Lattice gas on the breathing kagome lattice, with V₁, V₂ and V₄′

The infinite breathing kagome lattice has sites (0,0), (2,0), (0,2), repeated with periods (5,0) and (0,5), with metric R² = x² + xy + y². Each site has an occupation n = 0 or 1, and H = Σ V nᵢnⱼ, counting each pair once, with couplings labelled by symmetry class.

class | R² | example | pairs per site
1 | 4 | (0,0) to (2,0) | 1
2 | 9 | (−3,0) to (0,0) | 1
4′ | 25 | (0,2) to (5,2) | 1

Bound the least energy per site E₀ at each density θ from 0 to 1/2, for (V₁, V₂, V₄′) = (20, 5, −1), (−10, 3, 1) and (10, −4, 3).

With spatial averages θ = ⟨n⟩ and P = ⟨nᵢnⱼ⟩, the energy per site is E = V₁P₁ + V₂P₂ + V₄′P₄′. An inequality that holds in every state of a small cluster can be averaged over all the cluster's symmetry images. That makes it a linear constraint on these moments in any configuration, periodic or not. Below, a, b, c, … are the values on a cluster's sites, in order, and brackets give the classes of their pairs. Coexisting domains of two structures attain the chord between their points (θ, E). Kanamori's method proves a chord to be E₀ by writing E minus the chord as a sum of nonnegative terms.

For (20, 5, −1), E = 20P₁ + 5P₂ − P₄′. A search of periodic cells suggests these structures, with moments (θ, P₁, P₂, P₄′):
I: the empty lattice; (0, 0, 0, 0); E = 0
II: particles only where x + y ≡ 0 mod 5 (3-site cell); (1/3, 0, 0, 1/3); E = −1/3
III: vacancies only where x ≡ 2 mod 5 (3-site cell); (2/3, 1/3, 1/3, 2/3); E = 23/3

On the pair a (0,2), b (5,2) [in class 4′], L₁ = ⟨a(1−b)⟩ = θ − P₄′ ≥ 0.
Chord I–II is exact, as E + θ = L₁ + 20P₁ + 5P₂ ≥ 0.
On the equilateral triangle a (0,−3), b (−3,0), c (0,0) [all pairs in class 2], the integer N = a+b+c has ⟨N⟩ = 3θ and ⟨N²⟩ = 3θ + 6P₂, so (N−1)(N−2) ≥ 0 gives L₂ = 1 − 3θ + 3P₂ ≥ 0.
On (0,0), (2,0), (0,2) [all pairs in class 1], (a+b+c−1)(a+b+c−2) ≥ 0 gives L₃ = 1 − 3θ + 3P₁ ≥ 0.
Chord II–III is exact, as E − (24θ − 25/3) = L₁ + (5/3)L₂ + (20/3)L₃ ≥ 0.

So at chemical potential μ the ground state has θ = 1/3 for −1 < μ < 24. A linear program at fixed θ also bounds E₀, starting from the range that the one-site moment leaves each term alone (Fréchet's inequalities). At the θ of II these already give E₀ ≥ −1/3, which it attains. The L add nothing there.

For (−10, 3, 1), E = −10P₁ + 3P₂ + P₄′. The candidates are:
I: θ = 0, E = 0
IV: particles only where x − y ≡ 0, 2, 13 mod 15 (9-site cell); (1/3, 1/3, 0, 0); E = −10/3
V: particles only where y ≡ 0 mod 2 (6-site cell); (1/2, 1/2, 1/6, 1/6); E = −13/3

On (0,0), (2,0) [in class 1], L₄ = ⟨b(1−a)⟩ = θ − P₁ ≥ 0.
Chord I–IV is exact, as E + 10θ = 10L₄ + 3P₂ + P₄′ ≥ 0.
On a (0,2), b (2,0), c (2,5), d (5,2) [ab in class 1; cd in 2; bc, da in 4′], one of a = b, b ≠ c, c ≠ d, d ≠ a must fail. Their failure rates obey (2θ − 2P₁) + 2(1 − 2θ + 2P₄′) + (1 − 2θ + 2P₂) ≥ 1, or L₅ = 1 − 2θ − P₁ + P₂ + 2P₄′ ≥ 0.
Chord IV–V is exact, as E − (−6θ − 4/3) = (5/6)L₂ + (19/2)L₄ + (1/2)L₅ ≥ 0.
So θ = 1/3 for −10 < μ < −6. At θ = 1/2 the linear program's bound, with Fréchet's inequalities always kept, drops from −13/3 to −19/4 without L₂ and −9/2 without L₅. No other single L matters there.

For (10, −4, 3), E = 10P₁ − 4P₂ + 3P₄′. The candidates are:
I: θ = 0, E = 0
VI: particles only where x − y ≡ 0 mod 3 (9-site cell); (1/3, 0, 1/3, 0); E = −4/3
VII: vacancies only where x − y ≡ 0 mod 3 (9-site cell); (2/3, 1/3, 2/3, 1/3); E = 5/3

On (−3,0), (0,0) [in class 2], L₆ = ⟨a(1−b)⟩ = θ − P₂ ≥ 0.
Chord I–VI is exact, as E + 4θ = 4L₆ + 10P₁ + 3P₄′ ≥ 0.
On a (5,2), b (2,5), c (2,0), d (0,2) [cd in 1; ab in 2; bc, da in 4′], one of a = b, b ≠ c, c ≠ d, d ≠ a must fail. Their failure rates obey (2θ − 2P₂) + 2(1 − 2θ + 2P₄′) + (1 − 2θ + 2P₁) ≥ 1, or L₇ = 1 − 2θ + P₁ − P₂ + 2P₄′ ≥ 0.
Chord VI–VII is exact, as E − (9θ − 13/3) = (17/6)L₃ + (5/2)L₆ + (3/2)L₇ ≥ 0.
So θ = 1/3 for −4 < μ < 9.

The searches whose results were kept took under 0.01 s, with candidate clusters and inequalities already listed.